Ising model on the trillium lattice, with J₁, J₃, J₄ and J₅

The infinite trillium lattice has sites (2,1,−1), (0,0,0), (−1,2,1), (1,−1,2), repeated with periods (4,0,0), (0,4,0) and (0,0,4), with metric R² = x² + y² + z². Each site has a spin σ = ±1, and H = Σ J σᵢσⱼ, counting each pair once, with couplings labelled by symmetry class.

class | R² | example | pairs per site
1 | 6 | (2,1,−1) to (0,0,0) | 3
3 | 16 | (0,0,0) to (4,0,0) | 3
4 | 22 | (0,0,0) to (−3,3,2) | 3
5 | 30 | (0,0,0) to (−5,2,1) | 6

Bound the ground-state energy per site, E₀, for (J₁, J₃, J₄, J₅) = (6, 1, 1, −1), (6, −4, 6, −5), (8, −4, −3, 2), (−3, 1, −1, 1) and (3, −2, −1, −1).

With spatial averages C = ⟨σᵢσⱼ⟩, the energy per site is E = 3J₁C₁ + 3J₃C₃ + 3J₄C₄ + 6J₅C₅. An inequality that holds in every state of a small cluster can be averaged over all the cluster's symmetry images. That makes it a linear constraint on these moments in any configuration, periodic or not. Below, a, b, c, … are the values on a cluster's sites, in order, and brackets give the classes of their pairs. Each step adds a constraint that the last optimum violates, and minimizes E again. The steps were picked from a wider search, with the final certificate known.

For (6, 1, 1, −1), E = 18C₁ + 3C₃ + 3C₄ − 6C₅. Term by term, E ≥ −30 at the moments (C₁, C₃, C₄, C₅) = (−1, −1, −1, 1).
On the equilateral triangle a (−2,1,−1), b (0,0,0), c (−1,2,1) [all pairs in class 1], ⟨(a+b+c)²⟩ = 3 + 6C₁ ≥ 1, as the sum is odd, so L₁ = 1 + 3C₁ ≥ 0. It was −2 at the last optimum; now linear programming gives E ≥ −18 at (−1/3, −1, −1, 1).
On the triangle a (2,5,−1), b (0,0,0), c (4,0,0) [bc in class 3; ab, ac in 5], (b+c−a)² ≥ 1 gives L₂ = 1 + C₃ − 2C₅ ≥ 0. It was −2; now E ≥ −12 at (−1/3, −1, −1, 0).
On (2,1,−1), (0,0,0), (−1,−2,1) [ab, bc in 1; ac in 4], (a+b+c)² ≥ 1 gives L₃ = 1 + 2C₁ + C₄ ≥ 0. It was −2/3; now E ≥ −10 at (−1/3, −1, −1/3, 0).
The certificate is E + 10 = 4L₁ + 3L₂ + 3L₃, in which no term is negative. From above, a search of periodic cells suggests σ = −1 only where 2x + y + z ≡ 0, 5, 7 mod 8 (8-site cell). Per cell 16 of 24, 16 of 24, 16 of 24 and 16 of 48 pairs are antiparallel, and the moments are (−1/3, −1/3, −1/3, 1/3), so E₀ = −10.
Relative to the ordering energy (a uniformly random configuration’s energy minus this one’s), 10, the gap went 200%, 80%, 20%, 0, and dropping one constraint reopens it to 80% (L₁), 60% (L₂) or 20% (L₃). The simpler choice of σ = −1 only where z ≡ 0 mod 2 (4-site cell) has moments (−1/3, 1, −1/3, −1/3), so the certificate's nonzero term is L₂ = 8/3, and it lies 3·(8/3) = 8 above the lower bound.

For (6, −4, 6, −5), E = 18C₁ − 12C₃ + 18C₄ − 30C₅. With L₁ to L₃, E ≥ −60 at (0, 1, −1, 1).
On (4,0,0), (−1,−2,1), (1,3,2) [ac in 4; ab, bc in 5], (a−b+c)² ≥ 1 gives L₄ = 1 + C₄ − 2C₅ ≥ 0. It was −2; now E ≥ −34 at (−1/3, 1, −1/3, 1/3).
On (0,0,0), (4,0,0), (−1,−2,1) [ac in 1; ab in 3; bc in 5], (a−b+c)² ≥ 1 gives L₅ = 1 + C₁ − C₃ − C₅ ≥ 0. It was −2/3; now E ≥ −30 at (0, 1, −1, 0).
On the tetrahedron a (0,0,0), b (4,0,0), c (1,3,2), d (−2,1,−1) [da in 1; ab in 3; bc, cd in 4], one of a = b, b ≠ c, c ≠ d, d ≠ a must fail. Their failure rates obey (1 − C₃)/2 + 2(1 + C₄)/2 + (1 + C₁)/2 ≥ 1, or L₆ = 2 + C₁ − C₃ + 2C₄ ≥ 0. It was −1; now E ≥ −138/5 at (−1/5, 3/5, −3/5, 1/5).
On (1,−1,−2), (0,0,0), (3,2,1) [ab in 1; bc in a further class 2, with R² = 14; ac in 4], (a+b+c)² ≥ 1 gives 1 + C₁ + C₄ + C₂ ≥ 0. On a (0,0,0), b (4,0,0), c (−1,−2,1), d (1,−1,2), e (1,3,2) [ac, ad, cd in 1; ae, bd in 2; ab, de in 3; be in 4; bc, ce in 5], ⟨(a−b+c+d−e)²⟩ = 5 + 6C₁ − 4C₃ + 2C₄ − 4C₅ − 4C₂ ≥ 1, so 2 + 3C₁ − 2C₃ + C₄ − 2C₅ − 2C₂ ≥ 0. Adding these two with weights 2 and 1 cancels C₂ and leaves L₇ = 4 + 5C₁ − 2C₃ + 3C₄ − 2C₅ ≥ 0. It was −2/5; now E ≥ −134/5 at (−1/15, 11/15, −3/5, 1/5).
The certificate is E + 134/5 = (48/5)L₄ + (34/5)L₅ + (6/5)L₆ + 2L₇. Take σ = −1 only where z ≡ 0, 1 mod 5 (20-site cell). Per cell 32 of 60, 8 of 60, 48 of 60 and 48 of 120 pairs are antiparallel, which matches the optimum, so E₀ = −134/5.
Relative to the ordering energy, 134/5, the gap went 124%, 27%, 12%, 3.0%, 0, and dropping one constraint reopens it to 57% (L₄), 19% (L₅), 2.0% (L₆) or 3.0% (L₇). For general couplings the multipliers are (3J₃ + 3J₄ − 3J₁ − 12J₅)/5 on L₄, (−4J₁ − 16J₃ − 6J₄ − 6J₅)/5 on L₅, (6J₄ + 6J₅ − 6J₁ − 9J₃)/5 on L₆ and J₁ + J₃ on L₇. Varying J₄ alone, the proof holds for 5 ≤ J₄ ≤ 35/3.

For (8, −4, −3, 2), E = 24C₁ − 12C₃ − 9C₄ + 12C₅. With L₁ to L₇, E ≥ −41 at (−1/3, 1, 1, −1).
On the sites of L₅, (b+c−a)² ≥ 1 gives L₈ = 1 − C₁ − C₃ + C₅ ≥ 0. It was −2/3; now E ≥ −33 at (−1/3, 1, 1, −1/3).
On the tetrahedron a (0,0,0), b (4,0,0), c (1,3,2), d (−2,5,−1) [ab in 3; bc, cd in 4; da in 5], one of a = b, b = c, c = d, d ≠ a must fail. Their failure rates obey (1 − C₃)/2 + 2(1 − C₄)/2 + (1 + C₅)/2 ≥ 1, or L₉ = 2 − C₃ − 2C₄ + C₅ ≥ 0. It was −4/3; now E ≥ −27 at (−1/3, 1, 1/3, −1/3).
On the tetrahedron a (1,−1,2), b (1,3,2), c (4,0,0), d (0,0,0) [da in 1; ab, cd in 3; bc in 4], one of a = b, b = c, c = d, d ≠ a must fail. Their failure rates obey 2(1 − C₃)/2 + (1 − C₄)/2 + (1 + C₁)/2 ≥ 1, or L₁₀ = 2 + C₁ − 2C₃ − C₄ ≥ 0. It was −2/3, but (−1/3, 2/3, 1/3, −2/3) still reaches −27.
On a (0,0,4), b (−2,1,−1), c (−1,6,1), d (4,4,0), e (5,−1,2) [ab, bc, cd, de, ea in class 5], one of a ≠ b, b ≠ c, c ≠ d, d ≠ e, e ≠ a must fail. Their failure rates obey 5(1 + C₅)/2 ≥ 1, or L₁₁ = 3 + 5C₅ ≥ 0. It was −1/3; now E ≥ −79/3 at (−1/3, 29/45, 17/45, −3/5).
On (1,3,−2), (0,0,0), (4,0,0) [ab in 2; bc in 3; ac in 4], (a+b−c)² ≥ 1 gives 1 − C₃ − C₄ + C₂ ≥ 0. On a (1,−1,−2), b (−2,1,−1), c (0,0,0), d (0,4,0), e (3,2,1) [ac, bc in 1; ab, bd, ce, de in 2; cd in 3; ae in 4; ad, be in 5], ⟨(b+c+e−a−d)²⟩ = 5 − 2C₃ − 2C₄ + 4C₅ − 4C₂ ≥ 1, so 2 − C₃ − C₄ + 2C₅ − 2C₂ ≥ 0. Adding these two with weights 2 and 1 cancels C₂ and leaves L₁₂ = 4 − 3C₃ − 3C₄ + 2C₅ ≥ 0. It was −4/15; now E ≥ −129/5 at (−1/3, 11/15, 1/5, −3/5).
The certificate is E + 129/5 = 7L₁ + 3L₁₀ + (8/5)L₁₁ + 2L₁₂. Take σ = −1 only where z ≡ 0, 1, 4, 7, 8 mod 10 (20-site cell). Per cell 40 of 60, 8 of 60, 24 of 60 and 96 of 120 pairs are antiparallel, which matches the optimum, so E₀ = −129/5.
Relative to the ordering energy, 129/5, the gap went 59%, 28%, 4.7%, 4.7%, 2.1%, 0, and dropping one constraint reopens it to 33% (L₁), 4.7% (L₁₁) or 2.1% (L₁₂). Dropping just L₁₀ costs nothing. As C₃ = 11/15 + (1/3)L₁ − L₁₀ − (2/15)L₁₁ + (1/3)L₁₂, any configuration within ε of E₀ has 11/15 − (1/3)ε ≤ C₃ ≤ 11/15 + (1/6)ε.

For (−3, 1, −1, 1), E = −9C₁ + 3C₃ − 3C₄ + 6C₅. With L₁ to L₁₂, E ≥ −93/5 at (1, −1, 1, −3/5).
On (2,1,−1), (0,0,0), (4,0,0) [ab, ac in 1; bc in 3], (b+c−a)² ≥ 1 gives L₁₃ = 1 − 2C₁ + C₃ ≥ 0. It was −2; now E ≥ −51/5 at (7/15, −1/15, 11/15, −3/5).
On (2,1,−1), (0,0,0), (5,−1,2) [ab in 1; ac in 4; bc in 5], (b+c−a)² ≥ 1 gives L₁₄ = 1 − C₁ − C₄ + C₅ ≥ 0. It was −4/5; now E ≥ −39/5 at (7/15, −1/15, −1/15, −3/5).
On the sites of L₂, (a+b+c)² ≥ 1 gives L₁₅ = 1 + C₃ + 2C₅ ≥ 0. It was −4/15; now E ≥ −15/2 at (1/2, 0, 0, −1/2).
On a (−2,−3,−1), b (0,0,0), c (4,0,0), d (3,−2,1), e (−1,2,1), f (1,3,2), g (−2,−3,3), add these lines, whose means follow the arrows:
  −(cd + ef) − 2be → −4C₁
  ag − bc → 0, in class 3
  −(bg + cf) → −2C₄
  ad + ae + ce + df + dg + eg → 6C₅
  bf − ab → 0, in class 2
Over 2⁷ states the least sum is −4, so L₁₆ = 2 − 2C₁ − C₄ + 3C₅ ≥ 0. It was −1/2; now E ≥ −7 at (1/3, −1/3, 1/3, −1/3).
The certificate is E + 7 = (5/2)L₁₃ + 2L₁₄ + (1/2)L₁₅ + L₁₆. Take σ = −1 only where y + z ≡ 0, 1, 7 mod 8 (8-site cell). Per cell 8 of 24, 16 of 24, 8 of 24 and 32 of 48 pairs are antiparallel, which matches the optimum, so E₀ = −7.
Relative to the ordering energy, 7, the gap went 166%, 46%, 11%, 7.1%, 0, and dropping one constraint reopens it to 71% (L₁₃), 11% (L₁₄), 7.1% (L₁₅) or 7.1% (L₁₆). For general couplings the multipliers are (2J₃ + J₄ − 2J₁ − 2J₅)/2 on L₁₃, J₁ + 2J₃ − 5J₄ − 2J₅ on L₁₄, (2J₁ + 4J₃ − J₄ + 2J₅)/2 on L₁₅ and 2J₄ + 2J₅ − J₁ − 2J₃ on L₁₆. Varying J₄ alone, the proof holds for −3/2 ≤ J₄ ≤ −3/5.

For (3, −2, −1, −1), E = 9C₁ − 6C₃ − 3C₄ − 6C₅. With L₁ to L₁₆, E ≥ −10 at (−1/3, 1/3, 1, 1/3).
On the sites of L₁₄, (a+b−c)² ≥ 1 gives L₁₇ = 1 + C₁ − C₄ − C₅ ≥ 0. It was −2/3; now E ≥ −26/3 at (−1/3, 5/9, 5/9, 1/9).
On a (0,0,0), b (4,0,0), c (−1,2,1), d (3,2,1), e (1,3,2) [ac, bd, ce, de in 1; ad, ae in 2; ab, cd in 3; be in 4; bc in 5], ⟨(a−b+c−d+e)²⟩ = 5 + 4C₁ − 4C₃ − 2C₄ − 2C₅ ≥ 1, so L₁₈ = 2 + 2C₁ − 2C₃ − C₄ − C₅ ≥ 0. It was −4/9; now E ≥ −8 at (−1/3, 1/3, 1/3, 1/3).
On a (1,−1,−2), b (−2,5,−1), c (−4,0,0), d (0,0,0), e (0,4,0), f (−5,2,1), g (−1,2,1), k (1,−1,2), add:
  ad + be + cf + dk + eg → 5C₁
  ak − (cd + de + fg) → −2C₃
  −bf → −C₄
  −(ac + ae + bc + ck + ef + ek) → −6C₅
  bg − cg → 0, in class 2
Over 2⁸ states the least sum is −4, so L₁₉ = 4 + 5C₁ − 2C₃ − C₄ − 6C₅ ≥ 0. It was −2/3; now E ≥ −38/5 at (−1/3, 7/15, 1/5, 1/5).
The certificate is E + 38/5 = (2/5)L₁ + (12/5)L₁₈ + (3/5)L₁₉. Take σ = −1 only where z ≡ 0, 2 mod 5 (20-site cell). Per cell 40 of 60, 16 of 60, 24 of 60 and 48 of 120 pairs are antiparallel, which matches the optimum, so E₀ = −38/5.
Relative to the ordering energy, 38/5, the gap went 32%, 14%, 5.3%, 0, and dropping one constraint reopens it to 5.3% (L₁), 14% (L₁₈) or 5.3% (L₁₉). The simpler choice of σ = +1 only where z ≡ 0, 3, 5, 7, 10 mod 12 (12-site cell) has moments (−1/3, 5/9, 1/9, 1/9), so the certificate's nonzero term is L₁₉ = 4/9, and it lies (3/5)·(4/9) = 4/15 above the lower bound.

The searches whose results were kept took 2 s.